Four particles with a power-law potential in one dimension: the lowest level of each permutation symmetry

Four particles of equal mass move in the one-dimensional continuum at zero total momentum, with H = Σpᵢ²/2m + Σv(rᵢⱼ) over 6 pairs and v(r) = r⁴. Units are ħ = m = 1. Functions of their positions are sorted by Young diagrams, from the symmetric [4] to the antisymmetric [1,1,1,1]. Bound the bottom E of the spectrum for each diagram. Which orderings follow?

Bounds and ranges are rounded outwards (lower ends down, upper ends up). Gaps come from the printed numbers.

Pairs. At zero total momentum H is the sum over pairs of ap² + v with a = 2/4 (Hall–Post), so an even pair is above that operator's lowest even level, and an odd pair above its lowest odd one. These are at least 0.667 and 2.393. On average, even pairs outnumber odd ones by the diagram's content, Σ(column − row).
Stars. H is also half the sum, over each choice of a central particle, of the others moving independently around it in ap² + v with a = 1/3 (Lévy-Leblond). They must fill its levels as if each column of the diagram were one kind of fermion. Let Fₙ be the sum of the lowest n, and F′ₙ the same for particles that must vanish at the centre, which see each odd level twice. A column of length n then contributes [(4 − n)Fₙ + nF′ₙ₋₁]/2. The lowest states are at or above 0.509, 1.826, 3.584 and 5.598.
diagram | content | even, odd pairs | pairs: E ≥ | star sum | stars: E ≥
[4] | 6 | 6, 0 | 4.00 | 6 F₁ | 3.05
[3,1] | 2 | 4, 2 | 7.45 | F₂ + F′₁ + 3 F₁ | 5.68
[2,2] | 0 | 3, 3 | 9.18 | 2 F₂ + 2 F′₁ | 8.32
[2,1,1] | −2 | 2, 4 | 10.90 | 0.5 F₃ + 1.5 F′₂ + 1.5 F₁ | 9.20
[1,1,1,1] | −6 | 0, 6 | 14.35 | 2 F′₃ | 18.50
Stars beat pairs for [1,1,1,1].

Upper bounds come from one determinant for each column, a product that has exactly that symmetry because the columns fill nested sets of oscillator orbitals, the lowest being exp(−r²/2s). With Q quanta, their internal kinetic energy is (Q + 1.5)/2s, and their potential energy is a sum of Talmi integrals Iₖ, the means of v in the densities r²ᵏ exp(−r²/2s). As v is convex in r², any tangent α + λr² lies below it, and that solvable problem bounds E from the same side (envelope theory). The gap to the best lower bound is relative to the trial state's kinetic energy.
diagram | Q | ⟨V⟩ | s | E ≤ | envelope: E ≥ | gap
[4] | 0 | 6I₀ | 0.275 | 4.09 | 2.83 | 3.3%
[3,1] | 1 | 4I₀ + 2I₁ | 0.246 | 7.63 | 5.60 | 3.5%
[2,2] | 2 | (11/4)I₀ + (5/2)I₁ + (3/4)I₂ | 0.23 | 11.42 | 8.77 | 29%
[2,1,1] | 3 | (15/8)I₀ + (33/8)I₁ − (15/8)I₂ + (15/8)I₃ | 0.211 | 16.01 | 12.26 | 35%
[1,1,1,1] | 6 | (475/64)I₁ − (159/16)I₂ + (465/32)I₃ − (175/16)I₄ + (315/64)I₅ | 0.184 | 30.54 | 24.23 | 31%

What follows. The bounds order 10 of the 10 pairs of diagrams, through chains of these steps: [4] is below [3,1]; [3,1] is below [2,2]; [2,2] is below [2,1,1]; [2,1,1] is below [1,1,1,1]. The step from [4] to [3,1] costs between 3.36 and 3.63.